Delsarte–Yudin bounds for 77 axes on ℝP³ with the Riesz repulsion 1/r^(3/2)

N = 77 undirected axes in ℝ⁴ act as classical particles. Two at an angle θ have the distance r = sin θ. (As unit quaternions they are orientations of a rigid body, and θ is half the rotation angle.) The energy E sums 1/r^(3/2) over all 2926 pairs, and E₀ is its minimum.

Bounds are rounded outwards (lower ones down, upper ones up). Gaps come from the printed bounds, and shares of the gap are rounded so that they add up.

With t = cos²θ, a pair has f(t) = 1/(1 − t)^(3/4). The zonal polynomials of ℝP³ are P₁ = (4t − 1)/3, P₂ = (16t² − 12t + 1)/5, P₃ = (64t³ − 80t² + 24t − 1)/7, P₄ = (256t⁴ − 448t³ + 240t² − 40t + 1)/9, P₅ = (1024t⁵ − 2304t⁴ + 1792t³ − 560t² + 60t − 1)/11, … By the addition theorem, each structure factor S_k = 1 + (2/77) Σ_pairs P_k(t) is a sum of squares. For h = Σ c_k P_k,
E = 2964.5 c₀ − 38.5 h(1) + Σ_pairs (f − h) + 38.5 Σ_(k≥1) c_k S_k,
so E₀ ≥ 2964.5 c₀ − 38.5 h(1) if h ≤ f and c₁, c₂, … ≥ 0.

Where should h touch f? The uniform moments are ⟨t^j⟩ = 1/4, 1/8, 5/64, 7/128, 21/512, 33/1024, … If S₁ to S_m vanished, a particle's 76 partners would have Σ t^j = 77⟨t^j⟩ − 1 = 73/4, 69/8, 321/64, 411/128, 1105/512, 1517/1024, … up to j = m. Rule m, the Gauss or Radau quadrature for these sums, puts w partners at each root t of a polynomial. As f's derivatives are nonnegative, its Hermite interpolant there is an h ≤ f. Each has c_k ≥ 0, and proves E₀ ≥ 38.5 Σ w f. The last column is the rule's own 1 + Σ w P_(m+1)(t), which no real configuration can make negative. All entries are calculated from the unrounded t and w.
m | polynomial | t (w) | f(t) | lower bound | S_(m+1)
1 | 304t − 73 | 0.240 (76) | 1.229 | 3595 | −14
2 | t(146t − 69) | 0 (37.38), 0.473 (38.62) | 1.000, 1.616 | 3841 | −8.6
3 | 1072t² − 744t + 57 | 0.088 (53.66), 0.606 (22.34) | 1.071, 2.012 | 3943.6 | −5.4
4 | t(304t² − 272t + 45) | 0 (23.96), 0.219 (37.05), 0.676 (15) | 1.000, 1.204, 2.327 | 3982.7 | −2.6
5 | 384t³ − 400t² + 96t − 3 | 0.037 (36.49), 0.304 (27.16), 0.701 (12.34) | 1.028, 1.313, 2.472 | 3992.42 | 0.99
At m = 6, the rule has a root outside (0, 1). Rule 5 has S₇ = 6.1, S₈ = −3.4, S₉ = 1.3, S₁₀ = 0.95, S₁₁ = 1.2.

For an explicit h of degree 4, round the nodes to 0, 0.2, 0.2, 0.7, 0.7 (doubled where h is tangent). Calculated unrounded and shown to 4 decimals, f's divided differences are
order 0: 1, 1.1822, 1.1822, 2.4669, 2.4669
order 1: 0.9109, 1.1083, 2.5695, 6.1674
order 2: 0.987, 2.9225, 7.1957
order 3: 2.7649, 8.5463
order 4: 8.2592
h = 1 + 0.9109t + 0.987t(t − 0.2) + 2.7649t(t − 0.2)² + 8.2592t(t − 0.2)²(t − 0.7)
= 1 + 0.5928t + 2.524t² − 6.3201t³ + 8.2592t⁴
= 1.4216 + 1.9081 P₁ + 1.5462 P₂ + 0.8896 P₃ + 0.2904 P₄.
Here f − h = t(t − 0.2)²(t − 0.7)² f⁽⁵⁾(ξ)/120 ≥ 0, h(1) = 6.056 and E₀ ≥ 3981.

Rule 5 violates S₈ ≥ 0. Linear programs go further, with h ≤ f proved in interval arithmetic.
degree | k > 5 held at S_k ≈ 0 | nearest shells t (w) with w ≥ 0.01, uncertified | lower bound | next S_k ≤ −0.002 (k ≤ 20) | seconds
8 | 8 | 0.072 (27.23), 0.324 (24.24), 0.704 (11.99) | 3993.15 | S₉ = −2.2 | 0.07
9 | 8, 9 | 0.155 (17.44), 0.355 (18.96), 0.707 (11.62) | 3993.76 | S₁₀ = −0.67 | 0.07
10 | 8, 9, 10 | 0.196 (15.94), 0.369 (16.18), 0.708 (11.51) | 3993.90 | S₁₃ = −0.70 | 0.09
13 | 8, 9, 10, 13 | 0.202 (15.41), 0.371 (15.83), 0.708 (11.5) | 3993.90 | S₁₆ = −0.42 | 0.09
20 | 8, 9, 10, 13, 16, 19 | 0.204 (15.17), 0.371 (15.77), 0.708 (11.5) | 3993.91 | – | 0.1

The best of 1000 numerical descents has, numerically, 27 kinds of site, with t from 0 to 0.770. Its verified energy gives 3993.91 ≤ E₀ ≤ 3996.51. Random positions average 4463.7, so the correlation energy (the amount that the upper bound saves) is 467.2. Relative to the correlation energy, the gap is 86% at degree 1, 33% at 2, 11% at 3, 3.0% at 4, 0.88% at 5, 0.72% at 8, 0.59% at 9, 0.56% at 10, 0.56% at 13 and 0.56% at 20.

Of the remaining gap of 2.60, Σ (f − h) supplies 49.4% (all shares are uncertified, and from unrounded values). Here the trial's pairs are assigned to the relaxed optimum's nearest shell in t:
r | partners, relaxed | partners, trial | share of gap
0.541 | 11.5 | 12 | 45.4%
0.793 | 15.8 | 14.34 | 3.9%
0.892 | 15.2 | 15.9 | 0.1%
0.966 | 11.2 | 10.52 | under 0.1%
0.986 | 14.0 | 10.83 | under 0.1%
0.999 | 8.40 | 12.42 | under 0.1%
The S_k supply 50.6%, with 6.4% from those that the next table leaves out. Forbidding P_k at degree 20 adds the last column to the relative gap. A 0 means zero within the solvers' tolerance.
k | c_k | relaxed S_k | trial S_k | share of gap | loss
1 | 1.99 | 0 | 8.1×10⁻⁵ | 0.3% | 200%
2 | 1.67 | 0 | 0.00081 | 2.0% | 74%
3 | 1.06 | 0 | 0.0034 | 5.3% | 28%
4 | 0.488 | 0 | 0.0059 | 4.2% | 10%
5 | 0.131 | 0 | 0.052 | 10.1% | 2.0%
6 | 0 | 1.8 | 2.2 | 0% | 0
7 | 0 | 3.4 | 2.4 | 0% | 0
8 | 0.0227 | 0 | 0.33 | 11.0% | 0.25%
9 | 0.0213 | 0 | 0.36 | 11.3% | 0.16%

No slack term can exceed the gap, so a ground state has every r ≥ 0.25 (by interval bounds on the last f − h; the trial's least is 0.480) and S₁ ≤ 2.60/(38.5c₁) ≤ 0.034.